A spin-1 Coulomb problem with Weyl spin–orbit coupling, in a Zeeman field

In effective atomic units, H = ½p² + 0.2S·p − 0.2S_z − 1/r, with spin-1 matrices S. Enclose E, the lowest level with J_z = L_z + S_z = 2, in the 3D continuum.

Bounds are rounded outwards (lower ones down, upper ones up). Gaps and percentages come from the printed numbers.

Without the attraction, H₀ has the lowest band ½p² − √((0.2p_x)² + (0.2p_y)² + (0.2p_z − 0.2)²). At its minimum the spin lies along the field, and the energy is E₀ = −0.2²/2 − 0.2 = −0.22.

Absorbing the coupling into a matrix gauge field costs at most (0.04 + 0.04)/2, so the diamagnetic inequality gives E ≥ −0.5 − 0.04 − 0.2 = −0.74. Giving 0.355p² to the attraction puts its lowest level in this sector, n = 2, at −0.125/0.71. Then the band of H₀ − 0.355p² starts at −0.2²/0.58 − 0.2 = −39/145. Together, E ≥ −0.4451. From above, the trial function r e^(−λr) with nℓ, m, spin = 2p, 1, +1 has ⟨H⟩ = 0.5λ² − 0.5λ − 0.2, and λ = 0.5 gives E ≤ −0.325.

To prove E ≥ ε, show that H − ε has no negative eigenvalue. For a share t of the kinetic energy, write H − ε = [t(p² + λ²)/2 − 1/r] + W. The bracket is diagonal in the Sturmians, which are Coulomb functions with the common exponent λ and ⟨1/r⟩ = 1, here times i^ℓ. Its entries are tλn − 1, with n = radial nodes + ℓ + 1, so only the first few are negative. If W ≥ 0, then W ≥ WP(PWP)⁻¹PW for any projector P (Aronszajn), and with P on a few Sturmians that leaves a finite matrix. For one function φ, with w = ⟨s, Wφ⟩ on each Sturmian s, the determinant changes sign, so that one negative eigenvalue is lifted, if ⟨φ, Wφ⟩ + Σw²/(tλn − 1) < 0. Sturmians left out of a table have w = 0.

Take t = 0.68, λ = 0.6 and ε = −0.391. Then the band of H₀ − 0.34p² starts at −0.2²/0.64 − 0.2 = −0.2625. That is at least ε + tλ²/2 = −0.2686, so W ≥ 0. For the single Sturmian φ with nℓ, m, spin = 2p, 1, +1,
  Wφ = [0.384/r + 0.211 + 0.2S·p − 0.2S_z]φ.
The table has each operator's element between s and φ at λ = 1. By scaling, w is their sum with the weights 0.211/0.6 ≈ 0.351667, 0.2 and −0.2/0.6 ≈ −0.333333, plus 0.384 for s = φ.
s (nℓ, m, spin) | overlap | S·p | S_z | w | tλn − 1 | w²/(tλn − 1)
2p, 1, +1 | 2 | 0 | 2 | 0.42067 | −0.184 | −0.96176
3p, 1, +1 | −1 | 0 | −1 | −0.018334 | 0.224 | 0.00150
3d, 2, 0 | 0 | −√2 | 0 | −0.28284 | 0.224 | 0.35714
3d, 1, +1 | 0 | 1 | 0 | 0.20000 | 0.224 | 0.17857
The last column and ⟨φ, Wφ⟩ = 0.42067 add up to −0.0039 < 0. That lifts the bracket's only negative entry, so E ≥ −0.391.

A mixture φ = Σ c·s does better, at t = 0.61, λ = 0.6 and ε = −0.364. Then the band of H₀ − 0.305p² starts at −0.2²/0.78 − 0.2 = −49/195. That covers ε + tλ²/2 = −0.2542. With ⟨X⟩ for ⟨s, Xφ⟩ at λ = 0.6,
  w = ⟨s, Wφ⟩ = 0.234·n·c + 0.184⟨1⟩ + 0.2⟨S·p⟩ − 0.2⟨S_z⟩.
s (nℓ, m, spin) | c | ⟨1⟩ | ⟨S·p⟩ | ⟨S_z⟩ | w | tλn − 1 | w²/(tλn − 1)
2p, 1, +1 | 20 | 68.33 | −9.243 | 68.33 | 6.418 | −0.268 | −153.7
3p, 1, +1 | −1 | −38.333 | 0 | −38.333 | −0.08867 | 0.098 | 0.080
3d, 2, 0 | 3 | 15.000 | −28.284 | 0 | −0.7908 | 0.098 | 6.381
3d, 1, +1 | −5 | −25.00 | 20.00 | −25.00 | 0.8900 | 0.098 | 8.083
4p, 1, +1 | 0 | 2.635 | 2.923 | 2.635 | 0.5424 | 0.464 | 0.63
4d, 2, 0 | 0 | −6.124 | 1.732 | 0 | −0.7804 | 0.464 | 1.313
4d, 1, +1 | 0 | 10.206 | −1.2247 | 10.206 | −0.4082 | 0.464 | 0.36
4f, 3, −1 | 0 | 0 | −6.364 | 0 | −1.273 | 0.464 | 3.493
4f, 2, 0 | 0 | 0 | 8.660 | 0 | 1.732 | 0.464 | 6.465
4f, 1, +1 | 0 | 0 | −6.103 | 0 | −1.221 | 0.464 | 3.213
Here Σ cw = 121.6 and the last column sums to −123.7. Their total is negative, so E ≥ −0.364.

Now P takes all Sturmians with n ≤ N. The upper bound is Rayleigh–Ritz's in the same shells, with its own λ, and both are checked in interval arithmetic.
N | functions | λ | t | lower | upper | gap/binding | seconds, given λ
2 | 1 | 0.6 | 0.68 | −0.391 | −0.325 | 0.48 | 0.009
3 | 4 | 0.6 | 0.61 | −0.3626 | −0.3532 | 0.069 | 0.009
4 | 10 | 0.6 | 0.59 | −0.35727 | −0.35659 | 0.0050 | 0.009
6 | 31 | 0.6 | 0.59 | −0.35684912 | −0.35684750 | 1.2e-5 | 0.01
8 | 64 | 0.6 | 0.59 | −0.3568482895 | −0.3568482850 | 3.3e-8 | 0.01
The binding energy obeys 0.1368482850 ≤ E₀ − E ≤ 0.1368482895, and relative gaps use its lower end. The earlier lower bounds fall short of the best upper one by 280% (diamagnetic inequality), 64% (shared kinetic energy), 25% (one-function projection) and 5.2% (mixture).

Perturbation theory from −1/8 adds −0.2 at first order, and −0.06 (ℓ = 2) at second order. Its total, −0.3850, is below the best lower bound by 21% of the binding energy.

Keeping only the lowest angular momenta, at N = 6 and the same λ, with t searched afresh:
max ℓ | its weight in ψ at N = 8 (uncertified) | lower | upper
1 | 0.7972 | −0.390 | −0.324
2 | 0.1867 | −0.3620 | −0.3538
3 | 0.0154 | −0.35707 | −0.35669
4 | 7.0e-4 | −0.3568552 | −0.3568422

The best Ritz function's moments (uncertified), with the first trial's in brackets, are ⟨1/r⟩ ≈ 0.266 (0.250), ⟨r⟩ ≈ 4.67 (5.00), ⟨S·p⟩ ≈ −0.313 (0) and ⟨S_z⟩ ≈ 0.964 (1.00).

Varying the Zeeman field:
Zeeman field | E₀ | binding at least | at most
0 | −0.02 | 0.15582 | 0.15584
0.1 | −0.12 | 0.14206 | 0.14207
0.2 | −0.22 | 0.13684 | 0.13685
0.4 | −0.42 | 0.13237 | 0.13238
0.8 | −0.82 | 0.12921 | 0.12923

The sector's lowest level of H + gS_z is concave in g, and its slope is the mean ⟨S_z⟩. So the chords between lower bounds at ±g and E ≤ −0.3568482850 enclose that mean.
g | lower at g | lower at −g | mean ≥ | ≤
0.06 | −0.2995050436 | −0.4150201394 | 0.955 | 0.970
0.006 | −0.3510689203 | −0.3626356612 | 0.9632 | 0.9646
0.0006 | −0.3562699851 | −0.3574266739 | 0.96383 | 0.96399